Frustrating spins 3/2 and 2 on an octahedron

Sites 1, 2, 4, 6 have spin s = 3/2; sites 3, 5 have spin s = 2. H = Σ J Sᵢ·Sⱼ over 12 bonds:
J = 2 on 1–2, 1–4, 2–6, 4–6
J = 1 on 1–3, 1–5, 3–6, 5–6
J = x on 2–3, 2–5, 3–4, 4–5
As x rises from 0, bound the first point x* at which the ground state's total spin changes.

Bounds are rounded outwards (lower ones down, upper ones up), and the intercepts and slopes of the states' lines are rounded up. Percentages come from the printed bounds.

Write H = A + xB. For x ≤ 0, Lieb–Mattis applies to the sublattices {1,6} and {2,3,4,5}, of spins 2×3/2 = 3 and 2×3/2 + 2×2 = 7, so S = 4. Let E be the lowest energy with S = 4, and F that of the other 10 sectors. Certified diagonalization (<0.1 s) gives, at x = 0:
S | multiplets | energy ≥ | slope ⟨B⟩ ≤
0 | 40 | −24.001 | 0.001
1 | 109 | −26.391 | 2.890
2 | 151 | −29.046 | 5.824
3 | 160 | −31.805 | 8.785
4 | 140 | −34.621 | 11.762
5 | 104 | −27.819 | 11.517
6 | 66 | −19.534 | 11.316
7 | 35 | −9.691 | 11.220
The 3 sectors left out have energy ≥ 1.793.

Split B into solvable pieces, with S(…) summing spins:
  S(2,4)·S(3,5) ≥ −3×(4 + 1) = −15
So B ≥ −15. By Weyl, F ≥ −31.805 − 15x while E's state at x = 0 gives E ≤ −34.62 + 11.762x, so x* ≥ 2.815/26.762 ≥ 0.105.

E and F are concave, so they lie above their chords and below their states' lines ⟨A⟩ + x⟨B⟩. The spin holds while one of E's lines is under F's chords, and has changed once one of F's lines is under E's chords. A coarse scan first finds the spin changed at x = 1, so start there.
x = 1: E ≥ −24.001 with line −23.999 + 0.001x, and F ≥ −28.001 (S = 2) with line −22.999 − 4.999x.
  −34.62 + 11.762x minus F's chord is −2.815 at 0 and 5.143 at 1, so x* ≥ 1×2.815/7.958 ≥ 0.35.
  −22.999 − 4.999x minus E's chord is 11.622 at 0 and −3.997 at 1, so x* ≤ 1×11.622/15.619 ≤ 0.75.
x = 0.5: E ≥ −28.812 with line −34.504 + 11.387x, and F ≥ −27.992 (S = 3) with line −29.924 + 3.867x.
  [0, 0.5] is safe: at worst, at 0.5, −28.810 < −27.992.
  −34.504 + 11.387x minus F's chord is −0.8185 at 0.5 and 4.884 at 1, so x* ≥ 0.5 + 0.5×0.8185/5.7025 ≥ 0.571.
  −29.924 + 3.867x minus E's chord is 0.8215 at 0.5 and −2.056 at 1, so x* ≤ 0.5 + 0.5×0.8215/2.8775 ≤ 0.643.
x = 0.68: E ≥ −26.795 with line −34.244 + 10.956x, and F ≥ −27.354 (S = 3) with line −29.474 + 3.119x.
  −34.244 + 10.956x minus F's chord is −0.774 at 0.5 and 0.56008 at 0.68, so x* ≥ 0.5 + 0.18×0.774/1.33408 ≥ 0.6044.
  −29.474 + 3.119x minus E's chord is 0.8975 at 0.5 and −0.55808 at 0.68, so x* ≤ 0.5 + 0.18×0.8975/1.45558 ≤ 0.6110.
x = 0.608: E ≥ −27.5921 with line −34.3859 + 11.1742x, and F ≥ −27.5923 (S = 3) with line −29.7152 + 3.4919x.
  −34.3859 + 11.1742x minus F's chord is −0.8068 at 0.5 and 0.0003136 at 0.608, so x* ≥ 0.5 + 0.108×0.8068/0.8071136 ≥ 0.6079.
  −29.7152 + 3.4919x minus E's chord is 0.84275 at 0.5 and −0.0000248 at 0.608, so x* ≤ 0.5 + 0.108×0.84275/0.8427748 ≤ 0.6080.

So 0.6079 ≤ x* ≤ 0.6080. The width is 0.016% of the lower end, and Weyl's bound reached 17% of that end. To first order in x, S = 0 would cross at (−24.001 + 34.621)/(11.762 − 0.001) ≈ 0.903. Classical spins start to cant near 0.600. Further diagonalization finds a ground state with S = 3 at x = 0.61; S = 2 at x = 1 and 1.5; S = 2 or 3 (tied to rounding) at x = 2; S = 3 at x = 3; S = 4 at x = 5 and 10.